A two-electron InN quantum dot in a magnetic field

Two electrons move in a continuous plane with ħω₀ = 2 meV of parabolic confinement and a perpendicular field of 0.8 T. InN is modelled by one band with m* = 0.07, dielectric constant 15 and |g*| = 1.7, taking 1 hartree = 27211.4 meV and μ_B = 0.057884 meV/T as exact. Is the ground state a singlet or a triplet?

Bounds on ε, on energies and on the fields at which levels change order are rounded outwards (lower ones down, upper ones up). Percentages come from the printed bounds.

In meV, ½ħω_c = 0.057884 × 0.8/0.07 = 0.661531, ħω = √(2² + 0.661531²) = 2.10657, and the effective hartree is 27211.4 × 0.07/15² = 8.46577. So the relative motion is p² + r²/4 + λ/r with λ = √(8.46577/2.10657) = 2.00468. If λ/r raises its lowest level of angular momentum m by ε, the energy is 2.10657(2 + m + ε) − 0.661531m, less 1.7 × 0.057884 × 0.8 = 0.078722 for the triplets of odd m. Only m ≥ 0 can win.

In the free state, Bazley gives ε ≥ min(λ/⟨r⟩, 2), and first order ε ≤ λ⟨r⟩/(2m + 1). The tangent 1/r ≥ 3/2a − r²/2a³ leaves an oscillator.
m | ⟨r⟩ | Bazley | a | tangent | first order
0 | √(π/2) | 1.599 | 1.8 | 1.6706 + 1(√0.3125 − 1), so 1.229 | 2.513
1 | (3/2)√(π/2) | 1.066 | 2.2 | 1.3668 + 2(√0.6235 − 1), so 0.946 | 1.257
2 | (15/8)√(π/2) | 0.853 | 2.6 | 1.1565 + 3(√0.7719 − 1), so 0.792 | 0.943

Now let f be that state times n powers of r. Rayleigh–Ritz gives upper bounds, and the inner projection λ/r ≥ λ|g⟩⟨g|r|g⟩⁻¹⟨g|, on the functions g = (free Hamiltonian − energy)f, gives lower ones.
m | at λ = 0 | simple bounds | n = 8
0 | 4.213 | [7.581, 9.507] | [7.84397, 7.84398]
1 | 5.579 | [7.825, 8.228] | [7.98978, 7.98979]
2 | 7.103 | [8.900, 9.090] | [9.00095, 9.00096]
The tangent at a = 3 puts m = 3 above 9.930 even with the Zeeman term, and rises by about 1.3 for each further m. So the ground state is the m = 0 singlet, with the m = 1 triplet 0.14580 to 0.14582 meV higher. Of the listed m, the simple bounds would leave m = 0 and 1 open.

The first five m have these energies at other fields, where a higher m may lie lower.
B (T) | ħω | λ | m = 0 | m = 1 | m = 2 | m = 3 | m = 4
0 | √(4 + 0²) = 2.000 | 2.057 | [7.514, 7.515] | [8.343, 8.344] | [9.847, 9.848] | [11.567, 11.568] | [13.383, 13.384]
0.2 | √(4 + 0.1654²) = 2.007 | 2.054 | [7.535, 7.536] | [8.183, 8.184] | [9.546, 9.547] | [11.088, 11.089] | [12.765, 12.766]
0.4 | √(4 + 0.3308²) = 2.027 | 2.044 | [7.598, 7.599] | [8.072, 8.073] | [9.307, 9.308] | [10.682, 10.683] | [12.232, 12.233]
1.2 | √(4 + 0.9923²) = 2.233 | 1.947 | [8.230, 8.231] | [8.074, 8.075] | [8.902, 8.903] | [9.726, 9.727] | [10.889, 10.890]
1.6 | √(4 + 1.323²) = 2.398 | 1.879 | [8.732, 8.733] | [8.298, 8.299] | [8.976, 8.977] | [9.583, 9.584] | [10.613, 10.614]
2.4 | √(4 + 1.985²) = 2.818 | 1.733 | [9.985, 9.986] | [9.051, 9.052] | [9.508, 9.509] | [9.765, 9.766] | [10.613, 10.614]

These selected pairs of levels provably change order:
m | n | between (T) | width/upper end | time
0 and 1 | 2 | 0.952 and 1.020 | 6.7% | 0.33 s
0 and 1 | 3 | 0.98945 and 0.98980 | 0.035% | 0.26 s
0 and 1 | 4 | 0.98953 and 0.98955 | 0.0020% | 0.21 s
1 and 3 | 8 | 3.92199 and 3.92200 | 0.00025% | 0.27 s